Binary alloy on the honeycomb lattice, with V₁, V₂ and Y

The infinite honeycomb lattice consists of the integer points (x, y) with x − y not divisible by 3, with metric R² = x² + xy + y². Each site has an occupation n = 0 or 1, and H = Σ V nᵢnⱼ + Σ Y nᵢnⱼnₖnₗ, counting each pair once, with couplings labelled by symmetry class. A solute atom has n = 1, and a host atom n = 0. Y acts on every image of the centred triangle (1,−1), (1,0), (2,0), (0,1) (1 per site).

class | R² | example | pairs per site
1 | 1 | (1,0) to (0,1) | 3/2
2 | 3 | (2,0) to (0,1) | 3

Bound the least energy per site E₀ at each concentration θ from 0 to 1/2, for (V₁, V₂, Y) = (10, 2, −1).

With spatial averages θ = ⟨n⟩, P = ⟨nᵢnⱼ⟩ and U = ⟨nᵢnⱼnₖnₗ⟩, the energy per site is E = (3/2)V₁P₁ + 3V₂P₂ + YU. An inequality that holds in every state of a small cluster can be averaged over all the cluster's symmetry images. That makes it a linear constraint on these moments in any configuration, periodic or not. Below, a, b, c, … are the values on a cluster's sites, in order, and brackets give the classes of their pairs. Coexisting domains of two structures attain the chord between their points (θ, E). Kanamori's method proves a chord to be E₀ by writing E minus the chord as a sum of nonnegative terms.

For (10, 2, −1), E = 15P₁ + 6P₂ − U. A search of periodic cells suggests these structures, with moments (θ, P₁, P₂, U):
I: the pure host; (0, 0, 0, 0); E = 0
II: solute atoms only at (0,1), (2,1), with periods (2,2), (−2,4) (8-site 2×2 cell); (1/4, 0, 0, 0); E = 0
III: solute atoms only where 2x − 5y ≡ 1, 2, 5, 13, 16, 17 mod 24 (16-site cell); (3/8, 0, 1/6, 0); E = 1
IV: solute atoms only at (0,−4), (0,−1), (−4,0), (4,0), (8,0), (0,1), (2,1), (5,1), (1,3), (1,5), (0,7), (1,8), with periods (3,3), (−6,9) (30-site cell); (2/5, 0, 2/9, 0); E = 4/3
V: solute atoms only at (0,−4), (1,−3), (−1,−2), (2,−2), (−3,−1), (0,−1), (−2,0), (2,0), (0,1), (3,1), (5,1), (−2,2), (1,2), (−1,3), (2,3), (4,3), (0,4), (1,5), (3,5), (0,7), with periods (−4,8), (9,0) (48-site cell); (5/12, 0, 19/72, 0); E = 19/12
VI: solute atoms only at (0,−4), (1,−3), (−1,−2), (2,−2), (−3,−1), (0,−1), (4,−1), (6,−1), (−5,0), (−2,0), (2,0), (7,0), (−4,1), (0,1), (3,1), (5,1), (−2,2), (1,2), (6,2), (−4,3), (−1,3), (2,3), (4,3), (−3,4), (0,4), (−2,5), (1,5), (−1,6), (0,7), (2,7), with periods (−5,10), (8,5) (70-site cell); (3/7, 0, 31/105, 0); E = 62/35
VII: solute atoms only at (0,−8), (1,−7), (2,−6), (3,−5), (0,−4), (4,−4), (−2,−3), (1,−3), (5,−3), (−1,−2), (2,−2), (−3,−1), (0,−1), (4,−1), (6,−1), (−5,0), (−2,0), (2,0), (7,0), (−4,1), (0,1), (3,1), (5,1), (8,1), (−6,2), (−2,2), (1,2), (6,2), (−4,3), (−1,3), (2,3), (4,3), (−3,4), (0,4), (5,4), (−2,5), (1,5), (3,5), (−1,6), (0,7), (2,7), (1,9), with periods (−6,12), (9,6) (96-site cell); (7/16, 0, 23/72, 0); E = 23/12
VIII: solute atoms only where x − y ≡ 1 mod 3 (2-site cell); (1/2, 0, 1/2, 0); E = 3

On the centred triangle a (1,−1), b (1,0), c (2,0), d (0,1), add these lines, whose means follow the arrows:
  ab + bc + bd → 3P₁
  −3abcd → −3U
Over 2⁴ states the least sum is 0, so L₁ = P₁ − U ≥ 0.
Chord I–II is exact, as E = L₁ + 14P₁ + 6P₂ ≥ 0.
On the centred triangle a (1,−1), b (1,0), c (2,0), d (0,1) [ab, bc, bd in class 1; ac, ad, cd in 2], the integer N = a+b+c+d has ⟨N⟩ = 4θ and ⟨N²⟩ = 4θ + 6P₁ + 6P₂, so (N−1)(N−2) ≥ 0 gives L₂ = 1 − 4θ + 3P₁ + 3P₂ ≥ 0.
Chord II–III is exact, as E − (8θ − 2) = L₁ + 2L₂ + 8P₁ ≥ 0.
On a (−1,0), b (1,0), c (2,0), d (−1,1), e (0,1), f (2,1), g (−2,2), k (0,2), l (1,2), add:
  −(c + l) − 3(a + b + d + e + g + k) → −20θ
  5de + 2(ad + be + cf + dg + ek + fl) + bc + kl → 19P₁
  2(ae + bd + dk + eg) + ag + bk + cl − (ce + el) → 9P₂
  ab + gk − 2ef → 0, in a further class 3, with R² = 4
  ak + bg − (cd + dl) → 0, in a further class 4, with R² = 7
  ac + gl − 2df → 0, in a further class 5, with R² = 9
  −4(adeg + bdek) → −8U
Over 2⁹ states the least sum is −6, so L₃ = 6 − 20θ + 19P₁ + 9P₂ − 8U ≥ 0.
Chord III–IV is exact, as E − ((40/3)θ − 4) = (2/3)L₃ + (7/3)P₁ + (13/3)U ≥ 0.
On a cluster of 13 sites, optimized weights (not listed), checked on all 2¹³ states, give L₄ = 28 − 90θ + 85P₁ + 36P₂ − 58U ≥ 0.
Chord IV–V is exact, as E − (15θ − 14/3) = (1/6)L₄ + (5/6)P₁ + (26/3)U ≥ 0.
On (1,0), (2,0), (0,1) [ab, ac in 1; bc in 2], (a+b+c−1)(a+b+c−2) ≥ 0 gives L₅ = 1 − 3θ + 2P₁ + P₂ ≥ 0.
Chord V–VI is not proved: E − ((79/5)θ − 226/45) = (11/90)L₄ + (8/5)L₅ + (127/90)P₁ + (274/45)U ≥ 0 falls 1/45 short.
Chord VI–VII is not proved: E − ((244/15)θ − 706/135) = (13/135)L₄ + (38/15)L₅ + (236/135)P₁ + (619/135)U ≥ 0 falls 4/135 short.
Chord VII–VIII is not proved: E − ((52/3)θ − 154/27) = (1/27)L₄ + (14/3)L₅ + (68/27)P₁ + (31/27)U ≥ 0 falls 1/27 short, at moments (4/9, 0, 1/3, 0) for which no structure was found.

The formation energies E − 20θ are −5 (II), −13/2 (III), −20/3 (IV), −27/4 (V), −34/5 (VI), −41/6 (VII) and −7 (VIII). A linear program at fixed θ also bounds E₀, starting from the range that the one-site moment leaves each term alone (Fréchet's inequalities). The table gives its bound at the θ of II, III, IV, V, VI, VII and VIII as larger clusters are admitted, and the worst gap there, relative to the 35/16 by which VIII beats a random arrangement with the same θ, which has E = 83/16.

θ | 1/4 | 3/8 | 2/5 | 5/12 | 3/7 | 7/16 | 1/2 | gap
each term alone (Fréchet) | −1/4 | −3/8 | −2/5 | −5/12 | −3/7 | −7/16 | −1/2 | 160%
plus L on ≤ 3 sites | −1/4 | 3/8 | 4/5 | 13/12 | 9/7 | 23/16 | 5/2 | 29%
plus L on ≤ 4 sites | 0 | 1 | 6/5 | 3/2 | 12/7 | 15/8 | 3 | 6.1%
plus L on ≤ 9 sites | 0 | 1 | 4/3 | 14/9 | 12/7 | 15/8 | 3 | 2.6%
plus L on ≤ 13 sites | 0 | 1 | 4/3 | 19/12 | 37/21 | 91/48 | 3 | 0.95%

The searches whose results were kept took 4 s.